Weighted clusters for the spin-1/2 XXZ model on the NiAs net, Δ = 0.5

Spins 1/2 sit on the infinite NiAs net (octahedral and trigonal-prismatic sites). Its 3D cell has four sites (A1, A2, B1, B2), and B1(1,0,0) is B1 shifted by (1,0,0) cells. Each cell's twelve bonds are equivalent, with J = 1: A1–B1, A1–B1(1,0,0), A1–B1(0,−1,0), A1–B2, A1–B2(−1,0,0), A1–B2(0,1,0), A2–B1, A2–B1(1,0,0), A2–B1(0,−1,0), A2–B2(0,0,−1), A2–B2(−1,0,−1), A2–B2(0,1,−1).
H = Σ J (SˣᵢSˣⱼ + SʸᵢSʸⱼ + Δ SᶻᵢSᶻⱼ) counts each bond once, with Δ = 0.5 and ħ = 1. Bound the ground-state energy per site, e.

Bounds are rounded outwards (lower ones down, upper ones up). Gaps and percentages come from the printed numbers.

Let t be the mean of ⟨SˣSˣ + SʸSʸ⟩ over the bonds and z that of ⟨SᶻSᶻ⟩ over the bonds. Then e = 3t + 1.5 z. One bond splits by its total Sᶻ, with levels −0.625, 0.375, 0.125. Term by term, e ≥ −3 × 0.625 = −1.8750.

Any state bounds e from above. These repeat a unit along the given cell vectors, perhaps with commuting or disjoint gates on top, so that interval arithmetic can evaluate them on the infinite lattice.
optimized unit | repeated by | e ≤
four unentangled spins | (1,0,0) (0,1,0) (0,0,1) | −0.75 + 10⁻⁶
four spins with 12 commuting gates exp(−iθSᶻSᶻ), one a bond, in local axes | (1,0,0) (0,1,0) (0,0,1) | −0.8292
one 16-site cluster | (1,2,0) (1,0,1) (1,0,−1) | −0.7979
one 16-site cluster joined by four 4-site gates | (1,2,0) (1,0,1) (1,0,−1) | −0.8196

For Anderson's cluster bound, spread one cell's total couplings, 12 for t and 6 for z, over the matching terms in a cluster, to make an operator W. Averaged over its symmetry copies, ⟨W⟩ = 4e in the ground state, so e ≥ λ/4 for its lowest eigenvalue λ. The weights can be tuned, and other terms added with weights that cancel over equivalent places, since neither changes that average. These are six of 50 clusters tried with tuned weights, each the best trade-off of bound and simplicity in its size range, except V, picked as a weaker contrast:
I, A1 with four of its six neighbours: A1, B1, B2, B1(1,0,0), B1(0,−1,0)
II, A1 with its six neighbours: A1, B1, B2, B1(1,0,0), B1(0,−1,0), B2(−1,0,0), B2(0,1,0)
III, A1 with its six neighbours and two further sites: A1, B1, B2, B1(1,0,0), B1(0,−1,0), B2(−1,0,0), B2(0,1,0), A2, A2(0,0,1)
IV, a bond with eight of its ten neighbours and two further sites: A1, B1, A2, B2, B2(−1,0,0), B2(0,1,0), A1(−1,0,0), A1(0,1,0), B1(1,0,0), B1(0,−1,0), A1(1,0,0), A1(0,−1,0)
V, a hexagon with six of its 19 neighbours: A1, B1, A1(−1,0,0), B1(−1,−1,0), A1(−1,−1,0), B1(0,−1,0), A2, A2(−1,0,0), A2(−1,−1,0), B1(1,0,0), B1(−1,0,0), B1(−1,−2,0)
VI, a bond with its ten neighbours and two further sites: A1, B1, A2, B2, B2(−1,0,0), B2(0,1,0), A1(−1,0,0), A1(0,1,0), B1(1,0,0), B1(0,−1,0), A2(−1,0,0), A2(0,1,0), A1(1,0,0), A1(0,−1,0)

The table has certified lower bounds on e, with the number of free weights in brackets. The gap is from a row's best bound to the best trial state's energy, relative to that energy's magnitude, 0.8292.
cluster | sites | bonds | equal weights | tuned weights | added pair terms | added four-site terms | gap | seconds
I | 5 | 4 | −1.0171 | −1.0171 (4) | −1.0171 (6) | −1.0171 (9) | 23% | 0.1
II | 7 | 6 | −0.9308 | none free | none free | none free | 12% | <0.1
III | 9 | 12 | −0.9812 | −0.9223 (2) | none free | −0.9223 (7) | 11% | 0.4
IV | 12 | 17 | −1.0047 | −0.9073 (18) | −0.9024 (52) | not run | 8.8% | 6
V | 12 | 18 | −1.0022 | −0.9591 (2) | −0.9588 (4) | −0.9585 (14) | 16% | 2
VI | 14 | 19 | −0.9750 | −0.8880 (20) | −0.8774 (70) | not run | 5.8% | 53
On VI, tuned weights close 60% of the gap from −0.9750 and added pair terms 7.3%. The 9 sites of III beat the 12 of V by 0.0362.

Number the sites of III from 1 to 9. Each row's terms share its weight evenly.
for | terms | equal weight | mean in a ground state of that W | tuned weight
t | 1–2, 1–3, 1–4, 1–5, 1–6, 1–7 | 6 | −0.270 | 11.3
t | 2–8, 3–9, 4–8, 5–8, 6–9, 7–9 | 6 | −0.312 | 0.7
z | 1–2, 1–3, 1–4, 1–5, 1–6, 1–7 | 3 | −0.051 | 5.3
z | 2–8, 3–9, 4–8, 5–8, 6–9, 7–9 | 3 | −0.093 | 0.7
Equal weights let t be −0.312 on 2–8 but −0.270 on the equivalent 1–2. Tuning gives these two terms the weights 0.12 and 1.9, and both means become −0.284 in a mixture of the tuned W's lowest states. For total Sᶻ = 1/2, 3/2, 5/2, 7/2, 9/2, W's lowest levels are −3.6892, −3.5385, −3.2064, −2.6206, 1.5000. With these rounded weights, interval Cholesky factorization proves W ≥ −3.6893, so e ≥ −0.9224. The table's −0.9223 comes from a separate certificate, with the weights tuned to seven decimals.

The best lower bound is the table's entry for VI with added pair terms, whose certificate isn't printed. So −0.8774 ≤ e ≤ −0.8292, which is 0.0792 to 0.1274 below the unentangled state's −0.75. Quantum Monte Carlo on 1024 sites at temperature 1/40 gives an uncertified −0.8372 ± 0.0002, 83% of the way from the lower bound to the upper.
uncertified mean | optimum of cluster VI | best trial state | difference × coefficient in e
t | −0.2707 | −0.2598 | 0.0327
z | −0.0434 | −0.0331 | 0.0155
The last column adds up to 0.0482, which is cluster VI's gap.

Retuning cluster IV, without added terms, at other values of Δ gives these bounds, beside its uncertified means:
Δ | e ≥ | t | z
−0.1 | −0.8312 | −0.28 | −0.04
0.1 | −0.8543 | −0.28 | −0.04
0.3 | −0.8795 | −0.28 | −0.04
0.7 | −0.9385 | −0.27 | −0.06
0.9 | −0.9751 | −0.26 | −0.07
1.3 | −1.1481 | −0.13 | −0.19
Used as a trial state at another Δ, the original ground state has energy e + (3z)(Δ − 0.5), which can't be below that row's bound. Since e ≤ −0.8292, Δ = 0.9 gives z ≥ (−0.9751 + 0.8292)/1.2 ≥ −0.122 and Δ = −0.1 gives z ≤ (−0.8312 + 0.8292)/(−1.8) ≤ 0.002.